An organic radical with 13 nuclei, in a field

An electron spin 1/2 has H = 600 Sᶻ + Σ A S·I (model values, MHz) with 6 × ¹⁴N (I = 1, A = 5), 2 × ²H (I = 1, A = −6), 3 × ¹⁴N (I = 1, A = −24) and 2 × ¹H (I = 1/2, A = −30). Bound the lowest energy E at M = Sᶻ + Σ Iᶻ = −15/2, −1/2 and 13/2.

Bounds are rounded outwards (lower ones down, upper ones up), and the pieces' minima and the coefficients in Hψ/ψ are rounded down. Gains and percentages come from the printed bounds.

A star of bonds has no sign problem, so by Perron–Frobenius each group's total spin K is maximal in the lowest state, K = (6, 2, 3, 1). Give each a piece A S·K + βSᶻ − μm, with m = Sᶻ + Kᶻ. These sum to H − μM if Σβ = 600 + 3μ, and then E ≥ μM + the sum of their minima. Their lower Breit–Rabi levels are −A/4 − μm − ½√(A²(K+½)² + 2Aβm + β²), or AK/2 ± β/2 − μm in the stretched states m = ±(K+½). With μ = 0, β = (600, 0, 0, 0) gives E ≥ −315.120 − 6.000 − 36.000 − 15.000 = −372.12 at every M.

Barta's bound is E ≥ min Hψ/ψ for any ψ > 0, with the off-diagonal elements made negative. View a group as 2K qubits with n up, and take ψ = Π zⁿ. To the diagonal energy, flip-flops add −Σ|A|z(2K − n)/2 with the electron up, and −Σ|A|n/(2z) with it down.

M = −15/2. The basis state Sᶻ = −1/2, Kᶻ = (−1, −2, −3, −1) gives E ≤ −(600 − 5×1 + 6×2 + 24×3 + 30×1)/2 = −354.5. With μ = −2.54 the minima are:
  A = 5, β = 622, at m = −5/2: −1.25 − 6.35 − ½√(32.5² − 15550 + 622²) ≥ −312.719
  A = −6, β = −8, at m = −5/2 (stretched): −6 + 4 − 6.35 ≥ −8.350
  A = −24, β = −15, at m = −7/2 (stretched): −36 + 7.5 − 8.89 ≥ −37.390
  A = −30, β = −6.62, at m = −3/2 (stretched): −15 + 3.31 − 3.81 ≥ −15.500
So E ≥ −312.719 − 8.350 − 37.390 − 15.500 + 19.05 = −354.909. With z = (19.91, 0.5333, 0.8205, 0.8564), Hψ/ψ is at least:
  electron up, Σn = 4: −346.468 + 52.275n₁ − 1.401n₂ − 2.154n₃ − 2.154n₄, least at (0, 0, 4, 0): −355.084
  electron down, Σn = 5: −342 − 2.626n₁ − 2.626n₂ − 2.626n₃ − 2.516n₄, least at (5, 0, 0, 0): −355.13
So E ≥ −355.13 by Barta. Diagonalizing 76 states certifies [−354.90630, −354.90629], with ⟨Kᶻ⟩ ≈ (−1.01, −2.00, −3.00, −1.00).

M = −1/2. The basis state Sᶻ = −1/2, Kᶻ = (6, −2, −3, −1) gives E ≤ −(600 + 5×6 + 6×2 + 24×3 + 30×1)/2 = −372. With μ = −2.4 the minima are:
  A = 5, β = 621.4, at m = 11/2: −1.25 + 13.2 − ½√(32.5² + 34177 + 621.4²) ≥ −312.616
  A = −6, β = −7.7, at m = −5/2 (stretched): −6 + 3.85 − 6 ≥ −8.150
  A = −24, β = −14.4, at m = −7/2 (stretched): −36 + 7.2 − 8.4 ≥ −37.200
  A = −30, β = −6.5, at m = −3/2 (stretched): −15 + 3.25 − 3.6 ≥ −15.350
So E ≥ −312.616 − 8.150 − 37.200 − 15.350 + 1.2 = −372.116. With z = (20.1, 0.5334, 0.8834, 0.9066), Hψ/ψ is at least:
  electron up, Σn = 11: −358.204 + 52.75n₁ − 1.4n₂ − 1.4n₃ − 1.401n₄, least at (0, 4, 5, 2): −373.606
  electron down, Σn = 12: −342 − 2.625n₁ − 2.625n₂ − 1.584n₃ − 1.546n₄, least at (12, 0, 0, 0): −373.5
So E ≥ −373.606 by Barta. Diagonalizing 209 states certifies [−372.115545, −372.115544], with ⟨Kᶻ⟩ ≈ (6.00, −2.00, −3.00, −1.00).

M = 13/2. The basis state Sᶻ = −1/2, Kᶻ = (6, 2, 0, −1) gives E ≤ −(600 + 5×6 − 6×2 + 30×1)/2 = −324. With μ = 11.13 the minima are:
  A = 5, β = 63, at m = 11/2: −1.25 − 61.215 − ½√(32.5² + 3465 + 63²) ≥ −108.537
  A = −6, β = 71, at m = 3/2: 1.5 − 16.695 − ½√(15² − 1278 + 71²) ≥ −46.771
  A = −24, β = 402, at m = −3/2: 6 + 16.695 − ½√(84² + 28944 + 402²) ≥ −199.569
  A = −30, β = 97.39, at m = −1/2: 7.5 + 5.565 − ½√(45² + 2921.7 + 97.39²) ≥ −47.001
So E ≥ −108.537 − 46.771 − 199.569 − 47.001 + 72.345 = −329.533. With z = (38.1, 33.6, 9.15, 3.48), Hψ/ψ is at least:
  electron up, Σn = 18: −1967.4 + 97.75n₁ + 97.8n₂ + 97.8n₃ + 37.2n₄, least at (12, 4, 0, 2): −328.8
  electron down, Σn = 19: −342 − 2.566n₁ + 2.91n₂ + 10.688n₃ + 10.689n₄, least at (12, 4, 3, 0): −329.088
So E ≥ −329.088 by Barta. Diagonalizing 105 states certifies [−327.4063, −327.4062], with ⟨Kᶻ⟩ ≈ (6.00, 2.00, −0.17, −0.83).

Each bound's distance from the upper end of E's enclosure, relative to that end's gain below the basis state. The last two bounds optimize a log ψ that is quadratic in the n's:
M | gain | pieces | Barta | quadratic, lower | quadratic, upper
−15/2 | 0.40629 | 0.67% | 55% | −354.90630 (<0.01%) | −354.90629 (<0.01%)
−1/2 | 0.115544 | 0.39% | 1290% | −372.115547 (<0.01%) | −372.115543 (<0.01%)
13/2 | 3.4062 | 62% | 49% | −327.61 (6.0%) | −327.4036 (0.076%)